Rotating before bounding: the Majorana–Hubbard model on a graph of eight sites and eight bonds

The γᵢ are Hermitian, with γᵢγⱼ + γⱼγᵢ = 2δᵢⱼ, and act on 16 states, of both fermion parities. A string is a Hermitian product such as iγ₁γ₂, and squares to 1. Enclose the lowest eigenvalue E₀ of
  (a) H = iγ₁γ₂ + iγ₂γ₃ + 3iγ₂γ₄ + 3iγ₃γ₅ + 3iγ₄γ₆ + 3iγ₅γ₇ + iγ₆γ₇ + iγ₇γ₈ + 2γ₂γ₃γ₄γ₆
  (b) H = −iγ₁γ₂ − iγ₂γ₃ − iγ₂γ₄ − iγ₃γ₅ − iγ₄γ₆ − iγ₅γ₇ − iγ₆γ₇ − iγ₇γ₈ + γ₁γ₂γ₄γ₆

Bounds, including intermediate ones, are rounded outwards (lower ones down, upper ones up). Percentages come from the rounded numbers as printed.

(a) A sum Σ aP of mutually anticommuting strings squares to Σ a², so it is at least −√(Σ a²). Splitting the terms into such groups,
  iγ₁γ₂ + iγ₂γ₃ ≥ −√(1 + 1) = −√2
  3iγ₂γ₄ + 3iγ₄γ₆ ≥ −√(9 + 9) = −3√2
  3iγ₃γ₅ + 3iγ₅γ₇ ≥ −√(9 + 9) = −3√2
  2γ₂γ₃γ₄γ₆ + iγ₆γ₇ ≥ −√(4 + 1) = −√5
  iγ₇γ₈ ≥ −1
and E₀ ≥ −1 − 7√2 − √5 ≥ −13.1356.

A unitary U = exp(iθG/2) keeps the spectrum but changes this bound, so G and θ can be chosen to improve it. A string P that anticommutes with G becomes U†PU = cP + i·sPG, where c = cos θ and s = sin θ. G = iγ₅γ₈ with c = 0.6, s = −0.8 sends
  3iγ₃γ₅ → (9i/5)γ₃γ₅ + (12i/5)γ₃γ₈, 3iγ₅γ₇ → (9i/5)γ₅γ₇ − (12i/5)γ₇γ₈, iγ₇γ₈ → (3i/5)γ₇γ₈ + (4i/5)γ₅γ₇
and gives H′ = iγ₁γ₂ + iγ₂γ₃ + 3iγ₂γ₄ + (9i/5)γ₃γ₅ + (12i/5)γ₃γ₈ + 3iγ₄γ₆ + (13i/5)γ₅γ₇ − (9i/5)γ₇γ₈ + iγ₆γ₇ + 2γ₂γ₃γ₄γ₆.
G = iγ₃γ₇ with c = 0.6, s = 0.8 sends
  iγ₂γ₃ → (3i/5)γ₂γ₃ − (4i/5)γ₂γ₇, (9i/5)γ₃γ₅ → (27i/25)γ₃γ₅ + (36i/25)γ₅γ₇, (12i/5)γ₃γ₈ → (36i/25)γ₃γ₈ − (48i/25)γ₇γ₈, (13i/5)γ₅γ₇ → (39i/25)γ₅γ₇ − (52i/25)γ₃γ₅, −(9i/5)γ₇γ₈ → −(27i/25)γ₇γ₈ − (36i/25)γ₃γ₈, iγ₆γ₇ → (3i/5)γ₆γ₇ − (4i/5)γ₃γ₆, 2γ₂γ₃γ₄γ₆ → 1.2γ₂γ₃γ₄γ₆ − 1.6γ₂γ₄γ₆γ₇
and gives H″ = iγ₁γ₂ + (3i/5)γ₂γ₃ − (4i/5)γ₂γ₇ + 3iγ₂γ₄ − iγ₃γ₅ + 3iγ₅γ₇ − 3iγ₇γ₈ + 3iγ₄γ₆ + (3i/5)γ₆γ₇ − (4i/5)γ₃γ₆ + 1.2γ₂γ₃γ₄γ₆ − 1.6γ₂γ₄γ₆γ₇.
G = iγ₂γ₆ with c = 0.6, s = 0.8 sends
  iγ₁γ₂ → (3i/5)γ₁γ₂ − (4i/5)γ₁γ₆, (3i/5)γ₂γ₃ → (9i/25)γ₂γ₃ + (12i/25)γ₃γ₆, −(4i/5)γ₂γ₇ → −(12i/25)γ₂γ₇ + (16i/25)γ₆γ₇, 3iγ₂γ₄ → (9i/5)γ₂γ₄ + (12i/5)γ₄γ₆, 3iγ₄γ₆ → (9i/5)γ₄γ₆ − (12i/5)γ₂γ₄, (3i/5)γ₆γ₇ → (9i/25)γ₆γ₇ + (12i/25)γ₂γ₇, −(4i/5)γ₃γ₆ → −(12i/25)γ₃γ₆ + (16i/25)γ₂γ₃
and gives H‴ = (3i/5)γ₁γ₂ − (4i/5)γ₁γ₆ + iγ₂γ₃ + iγ₆γ₇ − (3i/5)γ₂γ₄ + (21i/5)γ₄γ₆ − iγ₃γ₅ + 3iγ₅γ₇ − 3iγ₇γ₈ + 1.2γ₂γ₃γ₄γ₆ − 1.6γ₂γ₄γ₆γ₇.

Grouping again,
  (3i/5)γ₁γ₂ + iγ₂γ₃ − (3i/5)γ₂γ₄ ≥ −1.312
  −iγ₃γ₅ + 1.2γ₂γ₃γ₄γ₆ ≥ −1.563
  −(4i/5)γ₁γ₆ + (21i/5)γ₄γ₆ + iγ₆γ₇ ≥ −4.391
  3iγ₅γ₇ − 1.6γ₂γ₄γ₆γ₇ − 3iγ₇γ₈ ≥ −4.535
so E₀ ≥ −11.801.

For an upper bound, use the original H and start from the state with iγ₁γ₂ = iγ₃γ₅ = iγ₄γ₆ = iγ₇γ₈ = −1. Apply U in turn for
  G = iγ₁γ₃, c₁ = 4/5, s₁ = −3/5
  G = iγ₅γ₈, c₂ = 21/29, s₂ = 20/29
  G = iγ₂γ₆, c₃ = 4/5, s₃ = 3/5
  G = iγ₆γ₈, c₄ = 24/25, s₄ = 7/25
Only products of the fixed strings have nonzero means in the starting state, so ⟨iγ₁γ₂⟩ = −c₁c₃ = −16/25, ⟨iγ₂γ₃⟩ = s₁c₃ = −12/25, ⟨iγ₂γ₄⟩ = −s₃ = −3/5, ⟨iγ₃γ₅⟩ = −c₁c₂ = −84/145, ⟨iγ₄γ₆⟩ = −c₃c₄ = −96/125, ⟨iγ₅γ₇⟩ = −s₂ = −20/29, ⟨iγ₆γ₇⟩ = −c₂s₄ = −147/725, ⟨iγ₇γ₈⟩ = −c₂c₄ = −504/725, ⟨γ₂γ₃γ₄γ₆⟩ = s₁c₄ − c₁s₂s₃s₄ = −2424/3625. This gives ⟨H⟩ = −16/25 − 12/25 + 3·(−3/5) + 3·(−84/145) + 3·(−96/125) + 3·(−20/29) − 147/725 − 504/725 + 2·(−2424/3625) = −8168/725 ≤ −11.2662.

Hence −11.801 ≤ E₀ ≤ −11.2662, a gap of 4.7% of the trial energy's depth below the spectrum's mean (at 0). Numerically (uncertified) E₀ ≈ −11.6079, so the upper bound has 64% of the slack.

(b) Grouping the terms,
  −iγ₁γ₂ − iγ₂γ₃ − iγ₂γ₄ ≥ −√(1 + 1 + 1) = −√3
  −iγ₅γ₇ − iγ₆γ₇ − iγ₇γ₈ ≥ −√(1 + 1 + 1) = −√3
  −iγ₃γ₅ − iγ₄γ₆ + γ₁γ₂γ₄γ₆ ≥ −3 (term by term)
and E₀ ≥ −3 − 2√3 ≥ −6.4642.

G = iγ₃γ₇ with c = 0.6, s = −0.8 sends
  −iγ₂γ₃ → −(3i/5)γ₂γ₃ − (4i/5)γ₂γ₇, −iγ₃γ₅ → −(3i/5)γ₃γ₅ + (4i/5)γ₅γ₇, −iγ₅γ₇ → −(3i/5)γ₅γ₇ − (4i/5)γ₃γ₅, −iγ₆γ₇ → −(3i/5)γ₆γ₇ − (4i/5)γ₃γ₆, −iγ₇γ₈ → −(3i/5)γ₇γ₈ + (4i/5)γ₃γ₈
and gives H′ = −iγ₁γ₂ − (3i/5)γ₂γ₃ − (4i/5)γ₂γ₇ − iγ₂γ₄ − (7i/5)γ₃γ₅ + (i/5)γ₅γ₇ − iγ₄γ₆ − (3i/5)γ₆γ₇ − (4i/5)γ₃γ₆ − (3i/5)γ₇γ₈ + (4i/5)γ₃γ₈ + γ₁γ₂γ₄γ₆.
G = iγ₂γ₆ with c = 0.6, s = 0.8 sends
  −iγ₁γ₂ → −(3i/5)γ₁γ₂ + (4i/5)γ₁γ₆, −(3i/5)γ₂γ₃ → −(9i/25)γ₂γ₃ − (12i/25)γ₃γ₆, −(4i/5)γ₂γ₇ → −(12i/25)γ₂γ₇ + (16i/25)γ₆γ₇, −iγ₂γ₄ → −(3i/5)γ₂γ₄ − (4i/5)γ₄γ₆, −iγ₄γ₆ → −(3i/5)γ₄γ₆ + (4i/5)γ₂γ₄, −(3i/5)γ₆γ₇ → −(9i/25)γ₆γ₇ − (12i/25)γ₂γ₇, −(4i/5)γ₃γ₆ → −(12i/25)γ₃γ₆ + (16i/25)γ₂γ₃
and gives H″ = −(3i/5)γ₁γ₂ + (4i/5)γ₁γ₆ + (7i/25)γ₂γ₃ − (24i/25)γ₃γ₆ − (24i/25)γ₂γ₇ + (7i/25)γ₆γ₇ + (i/5)γ₂γ₄ − (7i/5)γ₄γ₆ − (7i/5)γ₃γ₅ + (i/5)γ₅γ₇ − (3i/5)γ₇γ₈ + (4i/5)γ₃γ₈ + γ₁γ₂γ₄γ₆.

Grouping again,
  −(3i/5)γ₁γ₂ + (i/5)γ₂γ₄ ≥ −0.633
  (7i/25)γ₂γ₃ − (7i/5)γ₃γ₅ − (24i/25)γ₃γ₆ + (4i/5)γ₃γ₈ ≥ −1.898
  (4i/5)γ₁γ₆ − (7i/5)γ₄γ₆ + (7i/25)γ₆γ₇ ≥ −1.637
  γ₁γ₂γ₄γ₆ − (24i/25)γ₂γ₇ ≥ −1.387
  (i/5)γ₅γ₇ − (3i/5)γ₇γ₈ ≥ −0.633
so E₀ ≥ −6.188.

For an upper bound, use the original H and start from the state with iγ₁γ₂ = iγ₃γ₅ = iγ₄γ₆ = iγ₇γ₈ = 1. Apply U in turn for
  G = iγ₅γ₈, c₁ = 15/17, s₁ = 8/17
  G = iγ₂γ₆, c₂ = 15/17, s₂ = 8/17
  G = iγ₆γ₈, c₃ = 24/25, s₃ = 7/25
  G = iγ₁γ₃, c₄ = 24/25, s₄ = −7/25
Then ⟨iγ₁γ₂⟩ = c₂c₄ = 72/85, ⟨iγ₂γ₃⟩ = −c₂s₄ = 21/85, ⟨iγ₂γ₄⟩ = s₂ = 8/17, ⟨iγ₃γ₅⟩ = c₁c₄ = 72/85, ⟨iγ₄γ₆⟩ = c₂c₃ = 72/85, ⟨iγ₅γ₇⟩ = s₁ = 8/17, ⟨iγ₆γ₇⟩ = c₁s₃ = 21/85, ⟨iγ₇γ₈⟩ = c₁c₃ = 72/85, ⟨γ₁γ₂γ₄γ₆⟩ = −c₃c₄ − s₁s₂s₃s₄ = −163328/180625. This gives ⟨H⟩ = −72/85 − 21/85 − 8/17 − 72/85 − 72/85 − 8/17 − 21/85 − 72/85 − 163328/180625 ≤ −5.7277.

Hence −6.188 ≤ E₀ ≤ −5.7277, a gap of 8.0% of the trial energy's depth below the spectrum's mean (at 0). Numerically E₀ ≈ −5.7998, so the lower bound has 84% of the slack.